The best order of 6 unequal inverse-square repellers in a linear harmonic trap

6 classical particles move on the x axis: 3 of kind A (charge q = 1, trap energy 0.5x²), 1 of kind B (charge q = 2, trap energy 0.5x²) and 2 of kind C (charge q = 4, trap energy 0.5x²). A pair at distance r adds qq′/r². Find the order in the ground state, and enclose its energy E₀.

Bounds, including the cost of other orders, are rounded outwards (lower ones down, upper ones up), and the closest rival's energy down and its slack up. Percentages come from the printed bounds.

Clusters first. Write each trap energy as kx²/2. The k total 6, so Lagrange's identity bounds the trap energy below by Σ_pairs kk′r²/12, and each pair can be minimized alone.
pair | number | energy | best r | minimum
AA | 3 | (1/12)r² + 1/r² | 1.861 | 0.5774
AB | 3 | (1/12)r² + 2/r² | 2.213 | 0.8165
AC | 6 | (1/12)r² + 4/r² | 2.632 | 1.1547
BC | 2 | (1/12)r² + 8/r² | 3.13 | 1.6330
CC | 1 | (1/12)r² + 16/r² | 3.722 | 2.3094
So E₀ ≥ 16.68. The sum of a triple's three such pair energies has the minimum (certified as below) AAA 2.121 (×1), AAB 2.607 (×3), AAC 3.290 (×6), BAC 3.950 (×6), CAC 4.899 (×3), CBC 6.325 (×1). Each pair lies in 4 triples, and dividing the total by 4 gives E₀ ≥ 18.60. The 15 clusters of 4, divided by 6, give 20.45. The 6 clusters of 5, divided by 4, give 22.29.

In a fixed order each pair energy is convex in x′ − x, so it lies above its tangent at trial positions, a constant force 2qq′/r³. The particles then decouple. With G the net force on one from the others, minimizing kx²/2 − Gx gives E ≥ E_trial − Σ (kx − G)²/(2k) for that whole order. Take CAAABC at −3.02, −1.43, −0.54, 0.32, 1.41, 3.25. For each later particle, a row gives the distance, the pair energy and the force on that particle.
C₁ | 1.59, 1.58222, 1.99 | 2.48, 0.65036, 0.524 | 3.34, 0.35856, 0.215 | 4.43, 0.40765, 0.184 | 6.27, 0.40699, 0.13
A₂ | 0.89, 1.26247, 2.837 | 1.75, 0.32653, 0.373 | 2.84, 0.24797, 0.175 | 4.68, 0.18263, 0.078
A₃ | 0.86, 1.35208, 3.144 | 1.95, 0.52597, 0.539 | 3.79, 0.27847, 0.147
A₄ | 1.09, 1.68336, 3.089 | 2.93, 0.46593, 0.318
B₅ | 1.84, 2.36295, 2.568
particle | G | kx | slack
C₁ | −3.043 | −3.02 | 0.00026
A₂ | −1.473 | −1.43 | 0.00092
A₃ | −0.469 | −0.54 | 0.0025
A₄ | 0.325 | 0.32 | 1.3×10⁻⁵
B₅ | 1.419 | 1.41 | 4.1×10⁻⁵
C₆ | 3.241 | 3.25 | 4.1×10⁻⁵
The rows' pair energies sum to 3.40578 + 2.0196 + 2.15652 + 2.14929 + 2.36295, and the trap adds 12.05495. The minimum for CAAABC is therefore in [24.1453, 24.1491].

trial for CAAABC | lower | upper | gap/E₀
equal spacing 1.3 from −3.25, matched to the equilibrium | −22 | 28 | 207%
equilibrium rounded to 0.1 | 23.28 | 24.19 | 3.8%
equilibrium rounded to 0.01 | 24.1453 | 24.1491 | 0.016%
equilibrium rounded to 0.001 | 24.14874 | 24.14886 | 0.00050%
Measured from the final upper bound, the cluster bounds leave 31%, 23%, 15% and 7.7%.

The closest rival, CAABAC, taken at −3.08, −1.48, −0.59, 0.46, 1.54, 3.14, has the unbalanced forces 0.034, −0.105, 0.129, −0.103, 0.043, 0.013, so it can't go below its energy less its slack, 24.484 − 0.021 = 24.463. Certifying all 30 orders (up to reflection) at their equilibria, in interval arithmetic, took 0.05 s. The table has the lowest 14 and the highest two.
rank | order | spacings | E, at least
1 | CAAABC | 1.59, 0.90, 0.86, 1.09, 1.84 | 24.14884
2 | CAABAC | 1.59, 0.90, 1.04, 1.08, 1.60 | 24.484
3 | BCAAAC | 1.74, 1.34, 0.86, 0.89, 1.59 | 25.92
4 | BAAACC | 1.25, 0.88, 0.85, 1.33, 2.15 | 26.45
5 | BACAAC | 1.26, 1.30, 1.28, 0.90, 1.59 | 27.00
6 | ACAABC | 1.39, 1.35, 0.86, 1.09, 1.83 | 27.08
7 | BAACAC | 1.25, 0.89, 1.27, 1.33, 1.62 | 27.16
8 | ACABAC | 1.39, 1.35, 1.05, 1.07, 1.59 | 27.50
9 | ACBAAC | 1.38, 1.58, 1.03, 0.89, 1.58 | 27.69
10 | ABAACC | 1.16, 1.08, 0.86, 1.33, 2.15 | 27.70
11 | AABACC | 0.98, 1.04, 1.05, 1.34, 2.14 | 28.37
12 | ABACAC | 1.15, 1.09, 1.28, 1.32, 1.61 | 28.50
13 | ABCAAC | 1.14, 1.54, 1.27, 0.90, 1.59 | 28.54
14 | AACABC | 0.98, 1.27, 1.29, 1.10, 1.82 | 28.55
29 | AABCCA | 0.96, 1.02, 1.48, 1.86, 1.34 | 33.18
30 | AACCBA | 0.95, 1.24, 1.80, 1.51, 1.12 | 33.96
The first equilibrium's energy is at most 24.14885. So 24.14884 ≤ E₀ ≤ 24.14885, and the ground state is CAAABC. Any inequivalent order costs at least 0.33 more, about 1.4% of E₀.